Ground-state bootstrap of four planar rotors with nematic coupling

The angles φⱼ have period 2π, and nⱼ = −i ∂/∂φⱼ has no cut-off. H = 2n₁² + n₂² + n₃² + n₄² + V, with
  V = 2 cos 2φ₁ + 2 cos 2φ₂ + 2 cos 2φ₃ + 2 cos 2φ₄ − 0.5 cos(2φ₁ − 2φ₄) − 0.5 cos(2φ₂ − 2φ₄) − 0.5 cos(2φ₃ − 2φ₄).
Bound the ground energy E₀ on both sides.

Bounds are rounded outwards (lower ones down, upper ones up). Gaps and growth factors come from the printed numbers.

The ground state is invariant under φ₄ → φ₄ + π, φ₃ → φ₃ + π, φ₂ → φ₂ + π, φ₁ → φ₁ + π, (φ₁, φ₂, φ₃, φ₄) → (−φ₁, −φ₂, −φ₃, −φ₄) and (φ₂, φ₃) → (φ₃, φ₂). For an angle θ, write i[H, θ] = 2κm with [θ, m] = i, and V′ = i[m, V]. The stationarity of m sin tθ is the recursion 2κt⟨m cos tθ m⟩ = ⟨V′ sin tθ⟩ − ½κt³⟨cos tθ⟩. For instance, at t = 1:
  θ = 2φ₁: κ = 8, m = 0.5n₁, V′ = −2 sin 2φ₁ + 0.5 sin(2φ₁ − 2φ₄)
    ⟨m cos θ m⟩ = (−4 − 16⟨cos 2φ₁⟩ + ⟨cos 2φ₄⟩ + 4⟨cos 4φ₁⟩ − ⟨cos(4φ₁ − 2φ₄)⟩)/64
  θ = 2φ₁ − 2φ₄: κ = 12, m = (2n₁ − n₄)/6, V′ = (−8 sin 2φ₁ + 4 sin 2φ₄ + 3 sin(2φ₁ − 2φ₄) + sin(2φ₂ − 2φ₄) + sin(2φ₃ − 2φ₄))/6
    ⟨m cos θ m⟩ = (3 − 4⟨cos 2φ₁⟩ − 8⟨cos 2φ₄⟩ − 72⟨cos(2φ₁ − 2φ₄)⟩ + ⟨cos(2φ₁ − 2φ₃)⟩ + ⟨cos(2φ₁ − 2φ₂)⟩ + 8⟨cos(4φ₁ − 2φ₄)⟩ + 4⟨cos(2φ₁ − 4φ₄)⟩ − 3⟨cos(4φ₁ − 4φ₄)⟩ − ⟨cos(2φ₁ + 2φ₂ − 4φ₄)⟩ − ⟨cos(2φ₁ + 2φ₃ − 4φ₄)⟩)/288
  θ = 2φ₂: κ = 4, m = 0.5n₂, V′ = −2 sin 2φ₂ + 0.5 sin(2φ₂ − 2φ₄)
    ⟨m cos θ m⟩ = (−4 − 8⟨cos 2φ₂⟩ + ⟨cos 2φ₄⟩ + 4⟨cos 4φ₂⟩ − ⟨cos(4φ₂ − 2φ₄)⟩)/32

For a real periodic F, H is the local energy ε = (H exp F)/exp F plus a positive form in the operators ∂ⱼ − ∂ⱼF. Take
  F = −0.25 cos 2φ₁ − 0.35 cos 2φ₂ − 0.35 cos 2φ₃ − 0.37 cos 2φ₄ + 0.03 cos(2φ₁ − 2φ₄) + 0.04 cos(2φ₂ − 2φ₄) + 0.04 cos(2φ₃ − 2φ₄)
  ∂₁F = 0.5 sin 2φ₁ − 0.06 sin(2φ₁ − 2φ₄)
  ∂₂F = 0.7 sin 2φ₂ − 0.08 sin(2φ₂ − 2φ₄)
  ∂₃F = 0.7 sin 2φ₃ − 0.08 sin(2φ₃ − 2φ₄)
  ∂₄F = 0.74 sin 2φ₄ + 0.06 sin(2φ₁ − 2φ₄) + 0.08 sin(2φ₂ − 2φ₄) + 0.08 sin(2φ₃ − 2φ₄)
  ε = −1.032 + 0.0444 cos 2φ₁ + 0.6592 cos 2φ₂ + 0.6592 cos 2φ₃ + 0.692 cos 2φ₄ + 0.25 cos 4φ₁ − 0.14 cos(2φ₁ − 2φ₄) − 0.0048 cos(2φ₁ − 2φ₃) − 0.0048 cos(2φ₁ − 2φ₂) + 0.245 cos 4φ₂ − 0.18 cos(2φ₂ − 2φ₄) − 0.0064 cos(2φ₂ − 2φ₃) + 0.245 cos 4φ₃ − 0.18 cos(2φ₃ − 2φ₄) + 0.2738 cos 4φ₄ − 0.06 cos(4φ₁ − 2φ₄) − 0.0444 cos(2φ₁ − 4φ₄) − 0.056 cos(4φ₂ − 2φ₄) − 0.0592 cos(2φ₂ − 4φ₄) − 0.056 cos(4φ₃ − 2φ₄) − 0.0592 cos(2φ₃ − 4φ₄) + 0.0054 cos(4φ₁ − 4φ₄) + 0.0048 cos(2φ₁ + 2φ₂ − 4φ₄) + 0.0048 cos(2φ₁ + 2φ₃ − 4φ₄) + 0.0064 cos(4φ₂ − 4φ₄) + 0.0064 cos(2φ₂ + 2φ₃ − 4φ₄) + 0.0064 cos(4φ₃ − 4φ₄)
A sum of squares proves ε ≥ −3.1, so E₀ ≥ −3.1.

At level L, an operator O combines products of up to L of V's exponentials, and of up to L − 1 with one nⱼ. Every state has ⟨O†O⟩ ≥ 0, and the ground state is stationary and has ⟨O†[H, O]⟩ ≥ 0 too. The least and greatest ⟨H⟩ that they allow bound E₀, by exactly checked semidefinite duals. The gap is from the lower bound to the best trial energy, relative to the energy gained from V, −E₀ ≈ 1.89.

L | operators | lower, from ⟨O†O⟩ alone | lower | upper | gap | seconds
1 | 19 | −2.87 | −2.24 | none | 0.19 | 0.2
2 | 143 | −1.947 | −1.88814 | 0.91 | 4.0×10⁻⁴ | 110

Trial states give E₀ ≤ −1.864 (a product state) and E₀ ≤ −1.88738 (all |nⱼ| ≤ 6). The bootstrap's upper bound can't pass about −1.10, the ground energy with n shifted by (0.5, 0.5, 0.5, 0.5), whose commutators are the same. With constraints left out at level 2:

restriction | lower | distance from the best trial energy grows by
no exponential multiplies an nⱼ | −1.940 | ×69
⟨O†[H, O]⟩ ≥ 0 only at level 1, stationarity kept | −1.938 | ×67
no new operator uses 2φ₁ | −1.909 | ×28

The constraints bound other means too. The last two columns are uncertified.

mean of | certified at level 2, with ⟨H⟩ ≤ the trial energy | an optimum of ⟨O†O⟩ ≥ 0 at level 1 | product state
cos(2φ₁ − 2φ₄) | [0.1528, 0.1595] | 0.27 | 0.13
cos(2φ₂ − 2φ₄) | [0.2511, 0.2610] | 0.36 | 0.22

Second-order perturbation theory gives −1.7917, which is provably too high.